Counting the levels of a sum of two powers

In the continuum in three dimensions, H = −∇² + V(r) (ħ = 1, mass ½), with V(r) = r − 0.2/√r. For E = 9, 7 and 5.6, limit the number N(ℓ) of levels below E with angular momentum ℓ, and the total Σ(2ℓ + 1)N(ℓ).

Limits and their constants are rounded outwards to the digits shown (lower ones down, upper ones up), before being turned into whole counts. The tables' limits and the percentages come from the printed numbers.

In t = ln r, N(ℓ) counts the levels of −d²/dt² − q below −λ², where λ = ℓ + ½ and q = r²(E − V). At E = 9, q = 0.2r^(3/2) + 9r² − r³, which peaks at r ≈ 6.0 and vanishes at 9.07. As q ≤ 110.96 ≤ 11.5², only ℓ ≤ 10 can count (Hardy). Each nodal interval needs its own share of ∫q₊^p dt, where q₊ = max(q, 0) (Bargmann for p = 1, otherwise Glaser–Martin–Grosse–Thirring):
∫q₊ dt ≈ 125.12, times 1/2, gives N ≤ 62.56/λ
∫q₊² dt ≈ 9367.0, times 3/16, gives N ≤ 1757/λ³
∫q₊⁴ dt ≈ 7.9595×10⁷, times 945/8192, gives N ≤ 9182000/λ⁷
∫√q₊ dt ≈ 18.312, times 2/π, gives N ≤ 11.66, as V is monotonic (Calogero–Cohn)
Solvable wells in t, with y ∝ r^b, give both limits. Morse's c + A(2y − y²) has ⌈(√A − √(λ² − c))/|b| − ½⌉ levels. A negative count means none. Interval arithmetic proves:
(a) Aimed at ℓ = 0, y = (r/6)² allows q ≥ 110(2y − y²), so N ≥ ⌈4.744 − λ/2⌉.
(b) Aimed at ℓ = 0, y = (r/6)^(3/2) allows q ≤ 120(2y − y²), so N ≤ ⌈6.803 − 2λ/3⌉.
The table has the three integral limits that depend on λ, which are to be rounded down, and the lettered ones, which are to be rounded up. Then come the range that all the limits prove, Calogero and Cohn's included, and the true N from a validated node count.
ℓ | p=1 | p=2 | p=4 | (a) | (b) | proved | N
0 | 125.2 | 14100 | 1180000000 | 4.49 | 6.47 | 5–7 | 6
1 | 41.8 | 521 | 538000 | 3.99 | 5.81 | 4–6 | 5
2 | 25.1 | 113 | 15100 | 3.49 | 5.14 | 4–6 | 5
3 | 17.9 | 40.98 | 1430 | 2.99 | 4.47 | 3–5 | 4
4 | 13.91 | 19.3 | 246 | 2.49 | 3.81 | 3–4 | 3
5 | 11.4 | 10.6 | 60.4 | 1.99 | 3.14 | 2–4 | 3
6 | 9.63 | 6.40 | 18.8 | 1.49 | 2.47 | 2–3 | 2
7 | 8.35 | 4.17 | 6.88 | 0.99 | 1.81 | 1–2 | 2
8 | 7.36 | 2.87 | 2.87 | 0.49 | 1.14 | 1–2 | 1
9 | 6.59 | 2.05 | 1.32 | −0.01 | 0.47 | 0–1 | 1
10 | 5.96 | 1.52 | 0.66 | −0.51 | −0.19 | 0 | 0
The total, 226, is bracketed by 5 + 12 + 20 + 21 + 27 + 22 + 26 + 15 + 17 = 165 and 7 + 18 + 30 + 35 + 36 + 44 + 39 + 30 + 34 + 19 = 292. For ℓ ≤ 10, Bargmann alone allows 1305, and all the integrals 576. Numerically, as λ rises from ½, N drops at λ ≈ 0.64, 2.53, 4.36, 6.15, 7.92 and 9.67. These have Σλ ≈ 31.27 and Σλ³ ≈ 1733, which are 50% and 99% of their Lieb–Thirring limits, 62.56 and 1757.

At E = 7, q = 0.2r^(3/2) + 7r² − r³, which peaks at r ≈ 4.7 and vanishes at 7.08. As q ≤ 52.85 ≤ 7.5², only ℓ ≤ 6 can count. The integrals are about 59.656, 2126.8, 4099300 and 12.658, so N ≤ 29.83/λ, 398.8/λ³, 472900/λ⁷ and 8.06.
(a) Aimed at ℓ = 0, y = (r/4.7)² allows q ≥ 52(2y − y²), so N ≥ ⌈3.105 − λ/2⌉.
(b) Aimed at ℓ = 0, y = (r/4.7)^(3/2) allows q ≤ 54(2y − y²), so N ≤ ⌈4.399 − 2λ/3⌉.
ℓ | p=1 | p=2 | p=4 | (a) | (b) | proved | N
0 | 59.7 | 3200 | 60600000 | 2.85 | 4.07 | 3–5 | 4
1 | 19.9 | 119 | 27700 | 2.35 | 3.40 | 3–4 | 3
2 | 11.94 | 25.6 | 775 | 1.85 | 2.74 | 2–3 | 3
3 | 8.53 | 9.31 | 73.6 | 1.35 | 2.07 | 2–3 | 2
4 | 6.63 | 4.38 | 12.7 | 0.85 | 1.40 | 1–2 | 2
5 | 5.43 | 2.40 | 3.11 | 0.35 | 0.74 | 1 | 1
6 | 4.59 | 1.46 | 0.97 | −0.15 | 0.07 | 0 | 0
The total, 71, is bracketed by 3 + 9 + 10 + 14 + 9 + 11 = 56 and 5 + 12 + 15 + 21 + 18 + 11 = 82.

At E = 5.6, q = 0.2r^(3/2) + 5.6r² − r³, which peaks at r ≈ 3.8 and vanishes at 5.68. As q ≤ 27.48 ≤ 5.5², only ℓ ≤ 4 can count. The integrals are about 31.056, 575.50, 299810 and 9.1452, so N ≤ 15.53/λ, 107.91/λ³, 34590/λ⁷ and 5.83.
(a) Aimed at ℓ = 3, y = (r/3.8)² allows q ≥ −0.54 + 28(2y − y²), so N ≥ ⌈2.145 − √(λ² + 0.54)/2⌉.
(b) Aimed at ℓ = 0, y = (r/3.9)² allows q ≥ 27(2y − y²), so N ≥ ⌈2.098 − λ/2⌉.
(c) Aimed at ℓ = 0, y = (r/3.8)^(3/2) allows q ≤ 28(2y − y²), so N ≤ ⌈3.028 − 2λ/3⌉.
ℓ | p=1 | p=2 | p=4 | (a) | (b) | (c) | proved | N
0 | 31.1 | 864 | 4430000 | 1.70 | 1.84 | 2.70 | 2–3 | 3
1 | 10.4 | 31.98 | 2030 | 1.30 | 1.34 | 2.03 | 2–3 | 2
2 | 6.22 | 6.91 | 56.7 | 0.84 | 0.84 | 1.37 | 1–2 | 2
3 | 4.44 | 2.52 | 5.38 | 0.35 | 0.34 | 0.70 | 1 | 1
4 | 3.46 | 1.19 | 0.93 | −0.14 | −0.16 | 0.03 | 0 | 0
The total, 26, is bracketed by 2 + 6 + 5 + 7 = 20 and 3 + 9 + 10 + 7 = 29.